Do 3sσ and 4fσ cross in NLi⁹⁺?

An electron in ℝ³ has H = −½Δ − 7/r_A − 3/r_B in atomic units, with A and B fixed R apart. In ξ = (r_A+r_B)/R and η = (r_B−r_A)/R, the level 3sσ has axial angular momentum m = 0, 2 nodes in ξ and no node in η, and 4fσ has m = 0, no node in ξ and 3 nodes in η (the names are those of the united atom). Are their energies E(R) ever equal?

Bounds are rounded outwards (lower ones down, upper ones up). The column "apart by at least" and the percentage come from the printed bounds.

3sσ starts from charge 10's 3s as −50/9 + (1400/27)R². At large R, 3sσ becomes A's n = 3 parabolic state with n₁ = 2, n₂ = 0, at −49/18. There it is about −49/18 − 3/R + 27/(7R²).
4fσ starts from charge 10's 4f as −25/8 − (5/24)R². 1sσ, 2pσ, 3dσ and 4fσ never cross, so at large R they end at −49/2 (n = 1 on A), −49/8 (n = 2 on A), −9/2 (n = 1 on B) and −49/18 (n = 3 on A), 4fσ with parabolic numbers n₁ = 0, n₂ = 2. There it is about −49/18 − 3/R − 27/(7R²).
These series put 3sσ lower at small R and 4fσ lower at large R.

With E = −2p²/R², 2r_Ar_B(H−E) is the sum of X = −∂(ξ²−1)∂ + p²(ξ²−1) − 10Rξ on ξ > 1 and Y = −∂(1−η²)∂ + p²(1−η²) − 4Rη on |η| < 1. 3sσ pairs X's third eigenvalue α with Y's lowest β, and 4fσ the lowest with the fourth. As α + β grows with p and vanishes at the level, a level is above a trial energy exactly when its α + β > 0 there. On Laguerre and Legendre series, X and Y are diagonal plus a sum of squares. Dropping the squares beyond a cut gives exact floors under α and β, and zeroing the coefficients beyond it gives ceilings.
At R = 1.2 and p = 1.65, 3sσ has α ≤ 0.4 and β ≤ −1.0, so α + β ≤ −0.6; 4fσ has α ≥ −13.1 and β ≥ 13.5, so α + β ≥ 0.4. So 3sσ < −2(1.65/1.2)² < 4fσ.
At R = 2 and p = 2.8, 3sσ has α ≥ 3 and β ≥ −2, so α + β ≥ 1; 4fσ has α ≤ −17.7 and β ≤ 16.6, so α + β ≤ −1.1. So 4fσ < −2(2.8/2)² < 3sσ.
Hence they cross between 1.2 and 2. At 2, cuts at N Laguerre and L Legendre terms give:
N | L | 4fσ | 3sσ | apart by at least | time
4 | 5 | [−5.02, −4.15] | [−3.66, −3.63] | 0.49 | 7 ms
4 | 7 | [−4.417, −4.365] | [−3.642, −3.640] | 0.723 | 6 ms

Bisecting [1.2, 2], with cuts that enclose each level to 1/30 of their difference before rounding:
R | 3sσ | 4fσ | lower | N, L (each the larger of the two levels')
1.5 | [−3.814, −3.812] | [−3.902, −3.900] | 4fσ | 4, 8
1.4 | [−3.857, −3.855] | [−3.784, −3.781] | 3sσ | 4, 8
1.45 | [−3.8345, −3.8344] | [−3.8411, −3.8410] | 4fσ | 5, 9
1.42 | [−3.849, −3.847] | [−3.806, −3.805] | 3sσ | 4, 8
1.44 | [−3.8391, −3.8387] | [−3.8295, −3.8291] | 3sσ | 5, 8
1.445 | [−3.8366, −3.8365] | [−3.8352, −3.8351] | 3sσ | 5, 9
1.448 | [−3.8353, −3.8352] | [−3.8387, −3.8386] | 4fσ | 5, 9
A crossing lies in [1.445, 1.448], a range of 0.21%. The product RE falls as R grows, by the virial theorem, so the energy there is between 1.448×(−3.8353)/1.445 ≥ −3.844 and 1.445×(−3.8365)/1.448 ≤ −3.828, using long cuts for 3sσ's floor at 1.448 and its ceiling at 1.445.

There, uncertified, 3sσ has kinetic energy 3.21, ⟨ξ⟩ = 2.09 and ⟨η⟩ = 0.78 in its eigenfunctions of X and Y, and 4fσ has 5.55, 1.59 and −0.11, so the slopes differ by 2.34/1.45 ≈ 1.6. Both have m = 0, yet the non-crossing rule fails, because α is a further conserved quantity: about 1.36 for 3sσ and −14.3 for 4fσ.

Since RE falls, on a stretch [x, y] the difference 3sσ − 4fσ is at least (y × 3sσ's floor at y − x × 4fσ's ceiling at x)/y:
on [3.17, 4], (3.17×4.24 − 4×3.29)/4 ≥ 0.0702;
on [2.71, 3.17], (2.71×4.42 − 3.17×3.4)/3.17 ≥ 0.378;
on [2.15, 2.71], (2.15×4.43 − 2.71×3.48)/2.71 ≥ 0.0345;
on [2, 2.15], (2×4.36 − 2.15×3.6)/2.15 ≥ 0.455.
That excludes a crossing from 2 to 4.